Ising model on the fcc lattice of corners and face centres, with J₁, J₁′ and J₂

The infinite fcc lattice of corners and face centres consists of the integer points (x, y, z) with no odd coordinate (type A) or two (type B), with metric R² = x² + y² + z². Each site has a spin σ = ±1, and H = Σ J σᵢσⱼ, counting each pair once, with couplings labelled by symmetry class.

class | R² | example | pairs per site
1 | 2 | (0,0,0) to (1,1,0), A–B | 3
1′ | 2 | (1,1,0) to (1,0,1), B–B | 3
2 | 4 | (−1,1,0) to (1,1,0), B–B, ends share 2 class-1 neighbours | 3/2

Bound the ground-state energy per site, E₀, for (J₁, J₁′, J₂) = (2, 1, 1), (−12, 7, 7), (−4, 3, 1) and (−6, 5, −2).

With spatial averages C = ⟨σᵢσⱼ⟩, the energy per site is E = 3J₁C₁ + 3J₁′C₁′ + (3/2)J₂C₂. An inequality that holds in every state of a small cluster can be averaged over all the cluster's symmetry images. That makes it a linear constraint on these moments in any configuration, periodic or not. Below, a, b, c, … are the values on a cluster's sites, in order, and brackets give the classes of their pairs. Each step adds a constraint that the last optimum violates, and minimizes E again. The steps were picked from a wider search, with the final certificate known.

For (2, 1, 1), E = 6C₁ + 3C₁′ + (3/2)C₂. Term by term, E ≥ −21/2 at the moments (C₁, C₁′, C₂) = (−1, −1, −1).
On the equilateral triangle a (0,0,0), b (1,1,0), c (1,0,1) [ab, ac in class 1; bc in 1′], ⟨(a+b+c)²⟩ = 3 + 4C₁ + 2C₁′ ≥ 1, as the sum is odd, so L₁ = 1 + 2C₁ + C₁′ ≥ 0. It was −2 at the last optimum; now linear programming gives E ≥ −9/2 at (−1, 1, −1).
On the right triangle a (0,0,0), b (−1,1,0), c (1,1,0) [ab, ac in 1; bc in 2], (a+b+c)² ≥ 1 gives L₂ = 1 + 2C₁ + C₂ ≥ 0. It was −2, but (0, −1, −1) still reaches −9/2.
On (1,1,0), (1,0,1), (0,1,1) [all pairs in class 1′], (a+b+c)² ≥ 1 gives L₃ = 1 + 3C₁′ ≥ 0. It was −2; now E ≥ −7/2 at (−1/3, −1/3, −1/3).
On a (1,0,−1), b (1,−1,0), c (0,0,0), d (1,1,0), e (1,0,1) [ac, bc, cd, ce in 1; ab, ad, be, de in 1′; ae, bd in 2], ⟨(a+b+c+d+e)²⟩ = 5 + 8C₁ + 8C₁′ + 4C₂ ≥ 1, so L₄ = 1 + 2C₁ + 2C₁′ + C₂ ≥ 0. It was −2/3; now E ≥ −3 at (−1/2, 0, 0).
The certificate is E + 3 = (3/2)L₁ + (3/4)L₂ + (3/4)L₄, in which no term is negative. From above, a search of periodic cells suggests σ = −1 only at (0,0,0), (2,0,0), (0,2,0), (2,2,0), (3,3,0), (0,1,1), (2,1,1), (0,0,2), (2,0,2), (0,2,2), (2,2,2), (3,3,2), (1,0,3), (1,2,3), with periods (4,0,0), (0,4,0), (0,0,4) (32-site cell). Per cell 72 of 96, 48 of 96 and 24 of 48 pairs are antiparallel, which matches the optimum, so E₀ = −3.
Relative to the ordering energy (a uniformly random configuration’s energy minus this one’s), 3, the gap went 250%, 50%, 50%, 17%, 0, and dropping one constraint reopens it to 50% (L₁), 50% (L₂) or 17% (L₄). For general couplings the multipliers are (3J₁ − 3J₂)/2 on L₁, (3J₁ − 6J₁′ + 3J₂)/4 on L₂ and (6J₁′ + 3J₂ − 3J₁)/4 on L₄. Varying J₁′ alone, the proof holds for 1/2 ≤ J₁′ ≤ 3/2. Below 1/2 the structure is beaten by σ = +1 on type A and σ = −1 on type B, with moments (−1, 1, 1). Above 3/2 it is beaten by σ = −1 only at (1,1,0), (0,1,1), (1,1,2), (1,0,3), with periods (2,0,0), (0,2,0), (0,0,4) (8-site cell), with moments (−1/3, −1/3, 1/3).

For (−12, 7, 7), E = −36C₁ + 21C₁′ + (21/2)C₂. With L₁ to L₄, E ≥ −107/2 at (1, −1/3, −1).
On the sites of L₁, (b+c−a)² ≥ 1 gives L₅ = 1 − 2C₁ + C₁′ ≥ 0. It was −4/3; now E ≥ −59/2 at (1/3, −1/3, −1).
On (1,−1,0), (1,1,0), (1,0,1) [ac, bc in 1′; ab in 2], (a+b+c)² ≥ 1 gives L₆ = 1 + 2C₁′ + C₂ ≥ 0. It was −2/3; now E ≥ −57/2 at (1/2, 0, −1).
On the sites of L₂, (b+c−a)² ≥ 1 gives L₇ = 1 − 2C₁ + C₂ ≥ 0. It was −1; now E ≥ −45/2 at (1/3, −1/3, −1/3).
On the sites of L₄, ⟨(a+b−c+d+e)²⟩ = 5 − 8C₁ + 8C₁′ + 4C₂ ≥ 1, so L₈ = 1 − 2C₁ + 2C₁′ + C₂ ≥ 0. It was −2/3; now E ≥ −18 at (1/2, 0, 0).
The certificate is E + 18 = (15/2)L₅ + (15/4)L₇ + (27/4)L₈. Take σ = +1 only at (3,3,0), (0,1,1), (2,1,1), (3,3,2), (1,0,3), (1,2,3), with periods (4,0,0), (0,4,0), (0,0,4) (32-site cell). Per cell 24 of 96, 48 of 96 and 24 of 48 pairs are antiparallel, which matches the optimum, so E₀ = −18.
Relative to the ordering energy, 18, the gap went 197%, 64%, 58%, 25%, 0, and dropping one constraint reopens it to 42% (L₅), 42% (L₇) or 25% (L₈). For general couplings the multipliers are (−3J₁ − 3J₂)/2 on L₅, (3J₂ − 3J₁ − 6J₁′)/4 on L₇ and (3J₁ + 6J₁′ + 3J₂)/4 on L₈. Varying J₂ alone, the proof holds for 2 ≤ J₂ ≤ 12. Below 2 the structure is beaten by σ = −1 only where 2x + z ≡ 1 mod 4 (8-site cell), with moments (1/3, −1/3, 1/3). Above 12 it is beaten by σ = −1 only at (1,0,1), (1,1,2), with periods (2,2,0), (2,0,2), (0,2,2) (8-site cell), with moments (1/3, 0, −1/3).

For (−4, 3, 1), E = −12C₁ + 9C₁′ + (3/2)C₂. With L₁ to L₈, E ≥ −13/2 at (1/3, −1/3, 1/3).
The certificate is E + 13/2 = (1/2)L₃ + (9/2)L₅ + (3/2)L₈. Take σ = −1 only where 2x + z ≡ 1 mod 4 (8-site cell). Per cell 8 of 24, 16 of 24 and 4 of 12 pairs are antiparallel, which matches the optimum, so E₀ = −13/2.
Relative to the ordering energy, 13/2, dropping one constraint reopens the gap to 15% (L₃), 62% (L₅) or 15% (L₈). The simpler choice of σ = −1 only at (1,1,0), with periods (2,0,0), (0,2,0), (0,0,2) (4-site cell) has moments (1/3, −1/3, 1), so the certificate's nonzero term is L₈ = 2/3, and it lies (3/2)·(2/3) = 1 above the lower bound.

For (−6, 5, −2), E = −18C₁ + 15C₁′ − 3C₂. With L₁ to L₈, E ≥ −14 at (1/3, −1/3, 1).
The certificate is E + 14 = 2L₃ + 9L₅ + 3(1 − C₂). Take σ = −1 only at (1,1,0), with periods (2,0,0), (0,2,0), (0,0,2) (4-site cell). Per cell 4 of 12, 8 of 12 and 0 of 6 pairs are antiparallel, which matches the optimum, so E₀ = −14.
Relative to the ordering energy, 14, dropping one constraint reopens the gap to 29% (L₃) or 50% (L₅). As C₁ = 1/3 + (1/6)L₃ − (1/2)L₅, any configuration within ε of E₀ has 1/3 − (1/18)ε ≤ C₁ ≤ 1/3 + (1/12)ε.

The searches whose results were kept took 0.03 s, with candidate clusters and inequalities already listed.